Density-matrix bounds for formyl fluoride (CHOF) as the C–H bond stretches, (8e, 7o)

The model geometry is planar Cs, with these bond lengths in Å: C–F 1.33; C–O 1.18; C–H 1.11. Angles: O–C–F 123°, H–C–F 110°. From there C–H is set to r = 0.9, 1.11, 1.3, 1.6, 1.9, 2.2 and 2.8 Å, the pieces moving rigidly. At each point H is the Coulomb Hamiltonian of 8 electrons in the 7 natural orbitals of a ¹A′ CASSCF/def2-SVP solution, with 8 inner orbitals (8 a′) kept full. This finite model is defined by its integrals in double precision, and its lower bounds say nothing about the continuum.

Orbitals at 1.11 Å (Cs labels; main atomic weights):
1 (a″): F 2pπ
2 (a′): σ(C–O, C–H); O 2p 43%, C 2s 29%
3 (a′): σ(C–O, C–H); C 2p 43%, H 1s 29%
4 (a″): π(C–O); O 2p 65%, C 2p 33%
5 (a″): π*(C–O); C 2p 60%, O 2p 33%
6 (a′): σ*(C–O, C–H); C 2s 43%, H 1s 29%
7 (a′): σ*(C–O, C–H); C 2p 42%, H 1s 24%, non-valence 11%

E(r) is H's lowest singlet eigenvalue, in millihartree (mEh) from −212.577 hartree. The correlation energy will mean its depth below the restricted Hartree–Fock solution of H that is reached from Φ, the closed-shell determinant of these orbitals with most weight in that state. How do the lower bounds hold up along this path, and do MP2 or coupled cluster fall below them?

Energy bounds are rounded outwards (lower ones down, upper ones up), and MP2, CCSD and CCSD(T) energies towards E. The bounds' gaps, and the percentages that follow, come from the printed numbers.

⟨H⟩ is linear in the one- and two-electron density matrices (the moments), so its minimum under conditions that every state obeys is a lower bound, here certified in interval arithmetic. The minimizing moments are called the optimum. With annihilators a, occupations n = a†a and their total N, ⟨B†B⟩ ≥ 0 for any linear combination B of monomials aa (D), a†a† (Q) or a†a (G). For aaa (T1) or a†aa (T2), the three-electron terms cancel in ⟨B†B + BB†⟩ ≥ 0. The moments are spin-invariant, and obey the sum rules ⟨X(N − 8)⟩ = ⟨XS_z⟩ = 0 for X = 1 or a†a.

Full CI gives the trial state Ψ (¹A′), which is numerically exact, so the gaps below are the lower bounds' own slack.
r | natural occupations | weight of Φ | correlation energy | E ≤
0.9 Å | 2.00 1.99 1.98 1.94 0.06 0.02 0.01 | 0.96 | 85.2 | −48.875
1.11 Å | 2.00 1.98 1.98 1.94 0.06 0.02 0.02 | 0.95 | 90.3 | −90.350
1.3 Å | 2.00 1.98 1.96 1.94 0.06 0.04 0.02 | 0.94 | 96.3 | −74.984
1.6 Å | 2.00 1.98 1.94 1.92 0.08 0.06 0.02 | 0.92 | 109 | −27.156
1.9 Å | 2.00 1.98 1.94 1.83 0.18 0.06 0.02 | 0.88 | 127 | 15.941
2.2 Å | 2.00 1.97 1.94 1.68 0.33 0.06 0.02 | 0.80 | 151 | 44.010
2.8 Å | 2.00 1.97 1.94 1.35 0.66 0.06 0.02 | 0.64 | 209 | 66.827

Lower bounds, with each gap as a share of the correlation energy:
r | DQ | DQG | DQG+T1 | DQG+T1+T2
0.9 Å | −248.2 (234%) | −54.20 (6.3%) | −50.096 (1.4%) | −49.029 (0.18%)
1.11 Å | −311 (244%) | −96.24 (6.5%) | −91.636 (1.4%) | −90.521 (0.19%)
1.3 Å | −314 (248%) | −81.34 (6.6%) | −76.386 (1.5%) | −75.177 (0.20%)
1.6 Å | −279 (231%) | −33.97 (6.3%) | −28.839 (1.5%) | −27.393 (0.22%)
1.9 Å | −232 (195%) | 8.72 (5.7%) | 13.75 (1.7%) | 15.600 (0.27%)
2.2 Å | −205 (165%) | 36.11 (5.2%) | 41.21 (1.9%) | 43.541 (0.31%)
2.8 Å | −195 (125%) | 58.63 (3.9%) | 63.87 (1.4%) | 66.283 (0.26%)
mean seconds | 0.07 | 0.1 | 0.3 | 2.0

Next is the DQG optimum, uncertified. An eigenvalue is the least value of a condition's mean square over B with coefficients of norm 1 (– if above −10⁻⁵).
r | DQG gap | largest difference from Ψ's occupations | T1 eigenvalue | T2 eigenvalue | gap closed by T1
0.9 Å | 5.325 | 0.0051 | −0.0030 | −0.0038 | 77%
1.11 Å | 5.89 | 0.0058 | −0.0043 | −0.0058 | 78%
1.3 Å | 6.356 | 0.0071 | −0.0055 | −0.0075 | 78%
1.6 Å | 6.814 | 0.0090 | −0.0071 | −0.0098 | 75%
1.9 Å | 7.221 | 0.0096 | −0.0088 | −0.013 | 70%
2.2 Å | 7.90 | 0.0093 | −0.0096 | −0.014 | 65%
2.8 Å | 8.197 | 0.0094 | −0.011 | −0.016 | 64%

At 1.11 Å, Ψ has the leading weights |2222000⟩ 0.952, |2220200⟩ 0.022, |2121110⟩ 0.0050 (digits are occupations of that point's natural orbitals, in order). The DQG optimum violates T1, for example on orbitals 3 [σ(C–O, C–H)] and 6, 7 [σ*(C–O, C–H)]. For B = a₇↑a₆↑a₃↑ (braces are anticommutators), {B†, B} = n₃↑n₆↑n₇↑ + (1−n₃↑)(1−n₆↑)(1−n₇↑) = 1 − n₃↑ − n₆↑ − n₇↑ + n₃↑n₆↑ + n₃↑n₇↑ + n₆↑n₇↑ has the mean 0.0002 in Ψ, but −0.0011 in that optimum. Alone, this inequality gives E ≥ −96.08, closing 2.7% of the gap.

That optimum also violates T2, for example on orbitals 2, 3 [σ(C–O, C–H)], 5 [π*(C–O)] and 6, 7 [σ*(C–O, C–H)]. Take B₁ = a†₅↓a₇↑a₂↑ and B₂ = a†₅↓a₆↑a₃↑.
rounded mean of | Ψ | DQG
{B₁†, B₁} = n₂↑(1−n₅↓)n₇↑ + (1−n₂↑)n₅↓(1−n₇↑) = n₅↓ − n₂↑n₅↓ + n₂↑n₇↑ − n₅↓n₇↑ | 0.0068 | 0.0084
{B₂†, B₂} = n₃↑(1−n₅↓)n₆↑ + (1−n₃↑)n₅↓(1−n₆↑) | 0.0051 | 0.0027
{B₁†, B₂} = [(1−n₅↓) + n₅↓]a†₂↑a†₇↑a₆↑a₃↑ = a†₂↑a†₇↑a₆↑a₃↑ | 0.0055 | 0.0058
In the last column the cross term's size exceeds the Cauchy–Schwarz limit √(0.0084×0.0027) = 0.0048. For B = B₁ − 2B₂, ⟨B†B + BB†⟩ = 0.0084 + 4×0.0027 − 4×0.0058 = −0.0040, against 0.0052 in Ψ. Alone, this 2×2 block gives E ≥ −96.11, closing 2.2% of the gap.

At 2.8 Å, where the DQG gap is largest in mEh, Ψ has the leading weights |2222000⟩ 0.644, |2220200⟩ 0.308, |2202020⟩ 0.012. The DQG optimum violates T1, for example on orbitals 3 [π(C–O)] and 6 [π*(C–O)]. For B = a₆↑a₃↓a₃↑, {B†, B} = n₃↑n₃↓n₆↑ + (1−n₃↑)(1−n₃↓)(1−n₆↑) = 1 − n₃↑ − n₃↓ − n₆↑ + n₃↑n₃↓ + n₃↑n₆↑ + n₃↓n₆↑ has the mean 0.001 in Ψ, but −0.002 in that optimum. Alone, this inequality gives E ≥ 58.80, closing 2.1% of the gap.

That optimum also violates T2, for example on orbitals 3 [π(C–O)], 4 [σ(C–H)], 5 [σ*(C–H)] and 6 [π*(C–O)]. Take B₁ = a†₅↓a₆↑a₄↑ and B₂ = a†₆↓a₆↑a₃↑.
rounded mean of | Ψ | DQG
{B₁†, B₁} = n₄↑(1−n₅↓)n₆↑ + (1−n₄↑)n₅↓(1−n₆↑) = n₅↓ − n₄↑n₅↓ + n₄↑n₆↑ − n₅↓n₆↑ | 0.3283 | 0.3301
{B₂†, B₂} = n₃↑n₆↑(1−n₆↓) + (1−n₃↑)(1−n₆↑)n₆↓ | 0.0030 | −0.0005
{B₁†, B₂} = −[n₆↑ + (1−n₆↑)]a†₄↑a†₆↓a₅↓a₃↑ = −a†₄↑a†₆↓a₅↓a₃↑ | −0.0200 | −0.0286
The last column's −0.0005 for B₂ is already impossible, and the cross term makes it worse. For B = B₁ + 7B₂, ⟨B†B + BB†⟩ = 0.3301 − 49×0.0005 − 14×0.0286 = −0.0948, against 0.1953 in Ψ. Alone, this 2×2 block gives E ≥ 58.77, closing 1.7% of the gap.

MP2, CCSD (iterated from the CISD amplitudes) and CCSD(T) are floating-point values for the same H, on the restricted Hartree–Fock solution that Φ relaxes to. A value below a lower bound is marked with the first rung that shows it. Unmarked values lie above E.
r | HOMO–LUMO gap (hartree) | MP2 | CCSD | CCSD(T)
0.9 Å | 0.85 | −32.5 | −48.33 | −48.62
1.11 Å | 0.86 | −71.9 | −89.76 | −90.09
1.3 Å | 0.86 | −53.7 | −74.32 | −74.71
1.6 Å | 0.77 | 0.9 | −26.25 | −26.87
1.9 Å | 0.56 | 54.1 | 17.73 | 16.29
2.2 Å | 0.42 | 95.2 | 48.2 | 44.42
2.8 Å | 0.27 | 143.0 | 75.2 | 65.42 < DQG+T1+T2
CCSD(T) is below this H's exact energy at 2.8 Å, by at least 66.283 − 65.42 = 0.863 mEh (0.41% of the correlation energy).

One point's lower bound and another's upper bound enclose E(2.8 Å) − E(1.11 Å), which the trial energies put at 157.177.
conditions | at least | at most | width over that
DQG | 58.63 − (−90.350) = 148.98 | 66.827 − (−96.24) = 163.067 | 9.0%
DQG+T1 | 63.87 − (−90.350) = 154.22 | 66.827 − (−91.636) = 158.463 | 2.7%
DQG+T1+T2 | 66.283 − (−90.350) = 156.633 | 66.827 − (−90.521) = 157.348 | 0.45%
DQG proves that 1.11 Å is the lowest of these points in this orbital space, whereas DQ cannot rule out 0.9 Å, 1.3 Å, 1.6 Å, 1.9 Å, 2.2 Å or 2.8 Å.